Two electrons on a 4-sphere, between two solvable couplings

Two electrons on the surface of a 4-sphere in ℝ⁵ have H = −½(∇₁² + ∇₂²) + V, with V = 35/r along the chord r, for unit radius. For a radius of 35 bohr the energy is E/1225 hartree. E is the lowest level of symmetry ³D°, whose states are functions of r times (x₁y₂ − x₂y₁)(z₁ + z₂) + (x₁z₂ − x₂z₁)(y₁ + y₂).

Bounds are rounded outwards (lower ones down, upper ones up), and λ's fraction of the way between the solvable couplings is rounded down. Relative errors come from the printed numbers.

Write the state as f(r) times the free state with orbital momenta 1 and 2. On f, H = 7 + K + V, and means ⟨…⟩ have the weight r⁵(4 − r²)³ on [0, 2]. Here Krᵏ = ¼k(k + 12) rᵏ − k(k + 4) rᵏ⁻². With V = λ/r and ε = E − 7, f = Σcₖrᵏ needs k(k + 4)cₖ = λcₖ₋₁ + [¼(k − 2)(k + 10) − ε]cₖ₋₂, with c₀ = 1.

To end at degree 5 the series needs ε = 85/4, and then c₁ = (1/5)λ, c₂ = −85/48 + (1/60)λ², c₃ = −(1289/5040)λ + (1/1260)λ³, c₄ = 1615/2048 − (1243/80640)λ² + (1/40320)λ⁴, c₅ = (431729/5806080)λ − (269/518400)λ³ + (1/1814400)λ⁵ and c₆ = −2261/32768 + (901583/348364800)λ² − (673/62208000)λ⁴ + (1/108864000)λ⁶. The largest zero of c₆, λ ≈ 29.3336, gives the nodeless ground state f ≈ 1 + 5.867r + 12.57r² + 12.53r³ + 5.888r⁴ + 1.054r⁵.

To end at degree 6 the series needs ε = 27, and then c₁ = (1/5)λ, c₂ = −9/4 + (1/60)λ², c₃ = −(1/3)λ + (1/1260)λ³, c₄ = 45/32 − (1/48)λ² + (1/40320)λ⁴, c₅ = (71/480)λ − (1/1350)λ³ + (1/1814400)λ⁵, c₆ = −33/128 + (181/28800)λ² − (613/36288000)λ⁴ + (1/108864000)λ⁶ and c₇ = −(19/1320)λ + (911/6652800)λ³ − (13/49896000)λ⁵ + (1/8382528000)λ⁷. The largest zero of c₇, λ ≈ 38.0730, gives likewise f ≈ 1 + 7.615r + 21.91r² + 31.11r³ + 23.32r⁴ + 8.842r⁵ + 1.335r⁶.

ε(λ) is concave, being a minimum of linear functions, and λ = 35 lies at least 0.64837 of the way from 29.3336 to 38.0730, so ε ≥ 85/4 + 0.64837 × 23/4 ≥ 24.978. The two exact states, used as trial states, give the tangents 85/4 + 5.6664 × 0.66680 ≤ 25.0284 and 27 − 3.073 × 0.64996 ≤ 25.0027, whose slopes are their means of 1/r.

At λ = 35 itself, take ε = 24.94, the best from a scan, and stop at degree 6, working with exact coefficients and rounding only for display:
f ≈ 1 + 7r + 18.338r² + 23.334r³ + 15.241r⁴ + 4.7550r⁵ + 0.50294r⁶
(K + V − 24.94)f ≈ 0.05677r⁵ + 1.036r⁶.
Both are positive, so Barta gives ε ≥ 24.94.
With 25.59 and degree 5:
f ≈ 1 + 7r + 18.284r² + 23.027r³ + 14.564r⁴ + 3.9895r⁵
(K + V − 25.59)f ≈ −0.03569r⁴ − 17.31r⁵.
Their signs differ everywhere, so the mean energy is lower and ε ≤ 25.59.

⟨Krᵏ⟩ = 0 and ⟨r⟩ = 1280/1001 give ⟨r²⟩ = 12/7, ⟨r³⟩ = 1024/429, ⟨r⁴⟩ = 24/7, ⟨r⁵⟩ = 12288/2431, ⟨r⁶⟩ = 160/21, ⟨r⁷⟩ = 49152/4199 and ⟨r⁸⟩ = 128/7, and so on. So Barta's unrounded f has ⟨f²⟩ ≈ 43774, mean 24.94 + 0.05465795 and variance 0.0002628. The series ends at degree 7 with one change of sign at λ ≈ 32.78, where the second level is therefore at least 133/4, and it rises with λ, so Temple subtracts 0.0002628/(133/4 − 24.99465795).

Against the estimate ε ≈ 24.99463137 from 14 powers:
method | ε | relative error
chord | ≥ 24.978 | 0.067%
series of degree 6 | ≥ 24.94 | 0.22%
Temple | ≥ 24.9946261 | 2.1×10⁻⁵%
better tangent | ≤ 25.0027 | 0.032%
series of degree 5 | ≤ 25.59 | 2.4%
mean of Barta's f | ≤ 24.994658 | 0.00011%
Hence 31.9946261 ≤ E ≤ 31.994658.